Exactly solvable pieces for the spin-1/2 Heisenberg model on the pendant-spin trellis lattice, J = (1, 1, 1, 1)

Spins 1/2 sit on the infinite trellis lattice with one extra site hanging from every site. Its 2D cell has four sites (A1, A2, B1, B2), and A1(1,0) is A1 shifted by (1,0) cells. Each cell's seven bonds form four symmetry classes:
class 1, J₁ = 1: A1–A1(1,0), A2–A2(1,0) (making chains)
class 2, J₂ = 1: A1–A2, A1–A2(1,0) (making chains)
class 3, J₃ = 1: A1–A2(0,1) (making dimers)
class 4, J₄ = 1: A1–B2, A2–B1 (to the pendant sites, making dimers)
H = Σ J Sᵢ·Sⱼ counts each bond once, with ħ = 1. Bound the ground-state energy per site, e.

Decimal bounds are rounded outwards (lower ones down, upper ones up). Gaps and percentages come from the printed numbers.

Let cₖ be the mean of ⟨S·S⟩ over class k. The classes have 1/2, 1/2, 1/4 and 1/2 bonds per site, so e = (1/2)c₁ + (1/2)c₂ + (1/4)c₃ + (1/2)c₄. An operator inequality on a small piece, averaged over its symmetry copies, constrains c₁, c₂, c₃ and c₄ in any state. Minimizing e under such constraints gives a lower bound. A piece's sites are numbered as listed, and a sum of spins shares its letter with its quantum number.

Single bonds allow −3/4 ≤ c₁, c₂, c₃, c₄ ≤ 1/4, so e ≥ −21/16, with the optimum c = (−3/4, −3/4, −3/4, −3/4).

Stars.
(a) On the three-arm star {A1, B2, A1(1,0), A1(−1,0)}, K = S₂+S₃+S₄ and T = S₁+K give S₁·K = (1/2)T(T+1) − (1/2)K(K+1) − 3/8, with minimum −5/4 at (K, T) = (3/2, 1) (next −3/4 at (1/2, 0), then 1/4 at (1/2, 1)). Its bonds 1–3, 1–4 (class 1) and 1–2 (class 4) give 2c₁ + c₄ ≥ −5/4, which the last optimum's −9/4 violates.
(b) On the four-arm star {A1, A2, B2, A2(1,0), A2(0,1)}, K = S₂+S₃+S₄+S₅ and T = S₁+K give S₁·K = (1/2)T(T+1) − (1/2)K(K+1) − 3/8, with minimum −3/2 at (K, T) = (2, 3/2) (next −1 at (1, 1/2), then 0 at (0, 1/2)). Its bonds 1–2, 1–4 (class 2), 1–5 (class 3) and 1–3 (class 4) give 2c₂ + c₃ + c₄ ≥ −3/2, which the last optimum's −3 violates.
By (a) and (b), e = (1/4)(2c₁ + c₄) + (1/4)(2c₂ + c₃ + c₄) ≥ −5/16 − 3/8 = −11/16, now at c = (−1/4, −1/4, −1/4, −3/4).

Simplices gain nothing, as c = (−1/4, −1/4, −1/4, −3/4) still satisfies the one inequality kept for these pieces: c₁ + 2c₂ ≥ −3/4, from equal weights on the triangle {A1, A2, A2(1,0)}.

Complete multipartite pieces gain nothing, as c = (−1/4, −1/4, −1/4, −3/4) still satisfies both inequalities kept for these pieces: 2c₁ + 2c₂ ≥ −2, from equal weights on the square {A1, A2, A1(−1,0), A2(1,0)} (opposite corners first); and 2c₁ + 2c₃ ≥ −2, from equal weights on the square {A1, A2(1,1), A1(1,0), A2(0,1)} (opposite corners first).

Pieces with weighted inner bonds.
(c) On the tailed triangle {A1, B2, A2, A1(−1,0)}, K = S₃+S₄, L = S₂+K and T = S₁+L give 2S₁·L + S₃·S₄ = T(T+1) − L(L+1) + (1/2)K(K+1) − 3/2, with minimum −9/4 at (K, L, T) = (0, 1/2, 0) and (1, 3/2, 1) (next −5/4 at (1, 1/2, 0)). Its bonds 1–4 (class 1), 1–3, 3–4 (class 2) and 1–2 (class 4), counted with their weights, give 2c₁ + 3c₂ + 2c₄ ≥ −9/4, which the last optimum's −11/4 violates.
(d) On the 5-site piece {A1, B2, A2(0,1), A2, A1(−1,0)}, K = S₄+S₅, L = S₂+S₃+K and T = S₁+L give 2S₁·L + S₄·S₅ = T(T+1) − L(L+1) + (1/2)K(K+1) − 3/2, with minimum −11/4 at (K, L, T) = (0, 1, 1/2) and (1, 2, 3/2) (next −7/4 at (1, 1, 1/2)). Its bonds 1–5 (class 1), 1–4, 4–5 (class 2), 1–3 (class 3) and 1–2 (class 4), counted with their weights, give 2c₁ + 3c₂ + 2c₃ + 2c₄ ≥ −11/4, which the last optimum's −13/4 violates.
The new optimum also rests on pieces of an earlier kind.
(e) On the two-arm star {A1, B2, A2(0,1)}, K = S₂+S₃ and T = S₁+K give S₁·K = (1/2)T(T+1) − (1/2)K(K+1) − 3/8, with minimum −1 at (K, T) = (1, 1/2) (next 0 at (0, 1/2), then 1/2 at (1, 3/2)). Its bonds 1–3 (class 3) and 1–2 (class 4) give c₃ + c₄ ≥ −1, which the last optimum's −1 just meets.
(f) The four-arm star {A1, B2, A1(1,0), A1(−1,0), A2(0,1)} has the levels of (b). Its bonds 1–3, 1–4 (class 1), 1–5 (class 3) and 1–2 (class 4) give 2c₁ + c₃ + c₄ ≥ −3/2, which the last optimum's −3/2 just meets.
By (e), (f), (c) and (d), e = (1/12)(c₃ + c₄) + (1/12)(2c₁ + c₃ + c₄) + (1/8)(2c₁ + 3c₂ + 2c₄) + (1/24)(2c₁ + 3c₂ + 2c₃ + 2c₄) ≥ −1/12 − 1/8 − 9/32 − 11/96 = −29/48, now at c = (−1/4, −1/12, −1/4, −3/4).

Trial states give upper bounds.
Point the spins in a plane, with A1 at 0°, A2 at 105°, B1 at 285°, B2 at 180°, and turn them by 150° and 75° per cell along the two axes. Then c₁ = (1/4)cos 150°, c₂ = (1/4)cos 105°, c₃ = (1/4)cos 180° and c₄ = (1/4)cos 180°, so e ≤ −0.3281.
Put A2 and B2 down and A1 and B1 up, reversing with each step along the first axis. Then 2 of 2, 1 of 2, 1 of 1 and 2 of 2 bonds are antiparallel, so c = (−1/4, 0, −1/4, −1/4) and e ≤ −5/16 = −0.3125.
On each antiparallel bond, with i up and j down, now apply exp(−2iθ SˣᵢSʸⱼ), and write s = sin θ, u = cos θ. These gates commute, and a partner of spin S shortens a site's mean spin by u^(2S). Summing 2S over a site's partners gives m = 5 (A1, A2) and 1 (B1, B2). With g = uᵐ⁻¹, a gated bond's ⟨S·S⟩ is multiplied by gᵢgⱼ + s(gᵢ + gⱼ), and any other's by u^(2S) for each partner that its ends don't share:
  c₁ = −(1/4)u⁸ − (1/2)su⁴
  c₂ = (1/8)u⁶ − (1/8)u⁸ − (1/4)su⁴
  c₃ = −(1/4)u⁸ − (1/2)su⁴
  c₄ = −(1/4)u⁴ − (1/4)s − (1/4)su⁴
At s = 0.28, c ≈ (−0.2993, −0.0518, −0.2993, −0.3418) and e ≤ −0.4212.
Or isolate the bonds {A1, B2} and {A2, B1}, repeated in every cell. Rotation-averaged ground states make all other bonds vanish. So e ≤ (−2 × 3/4)/4 = −3/8 = −0.375.

Each row keeps the pieces above it, except in the last column. Gaps run from the exact fractions above to the −0.4212 of the gated state, relative to its magnitude.
pieces added | inequalities kept for these pieces (the strongest for each left side) | e ≥ | gap | e ≥ from these and single bonds
single bonds | 8 | −1.3125 | 212% | −1.3125
stars | 28 | −0.6875 | 63% | −0.6875
simplices | 1 | −0.6875 | 63% | −0.9375
complete multipartite pieces | 2 | −0.6875 | 63% | −1.0625
pieces with weighted inner bonds | 54 | −0.6042 | 43% | −0.6125
The last column also rests on:
  4c₁ + 3c₂ + 2c₄ ≥ −11/4, from weights 2 (1–2, 1–3, 1–4, 1–5) and 1 (4–5) on the 5-site piece {A1, B2, A1(1,0), A2, A1(−1,0)}
  5c₁ + 4c₂ + 2c₃ + 2c₄ ≥ −15/4, from weights 2 (1–2, 1–3, 1–4, 1–5, 1–6, 1–7) and 1 (6–7) on the 7-site piece {A1, B2, A1(1,0), A1(−1,0), A2(0,1), A2, A2(1,0)}
  for simplices, e = (1/4)c₁ + (1/4)c₃ + (1/2)c₄ + (1/4)(c₁ + 2c₂) ≥ −3/16 − 3/16 − 3/8 − 3/16 = −15/16
  for complete multipartite pieces, e = (1/4)c₃ + (1/2)c₄ + (1/4)(2c₁ + 2c₂) ≥ −3/16 − 3/8 − 1/2 = −17/16
  for pieces with weighted inner bonds, e = (1/5)c₄ + (1/40)(4c₁ + 3c₂ + 2c₄) + (3/40)(2c₁ + 3c₂ + 2c₃ + 2c₄) + (1/20)(5c₁ + 4c₂ + 2c₃ + 2c₄) ≥ −3/20 − 11/160 − 33/160 − 3/16 = −49/80
Of the inequalities kept in all rows together, 74 aren't printed above, as no bound in the table needs them.

So −0.6042 ≤ e ≤ −0.4212. The gated state leaves slack 0.3589 in (e), 0.2603 in (f), 0.8124 in (c) and 0.7138 in (d). Multiplied by 1/12, 1/12, 1/8 and 1/24, that is 16.3%, 11.9%, 55.5% and 16.3% of the gap of 0.1830.

Varying J₂ alone also uses:
  c₁ + 4c₂ + 2c₃ + 2c₄ ≥ −11/4, from weights 2 (1–2, 1–3, 1–4, 1–5) and 1 (4–5) on the 5-site piece {A1, B2, A2(0,1), A2, A2(1,0)}
  4c₁ + 6c₂ + 2c₄ ≥ −3, from weights 2 (1–2, 1–3, 1–4, 1–5, 1–6) and 1 (3–4, 5–6) on the 6-site piece {A1, B2, A2, A1(−1,0), A1(1,0), A2(1,0)}
The bound is then a broken line:
J₂ | optimal c | e ≥
0 to 3/2 | (−1/4, −1/12, −1/4, −3/4) | −9/16 − (1/24)J₂
3/2 to 2 | (−3/20, −3/20, −1/4, −3/4) | −41/80 − (3/40)J₂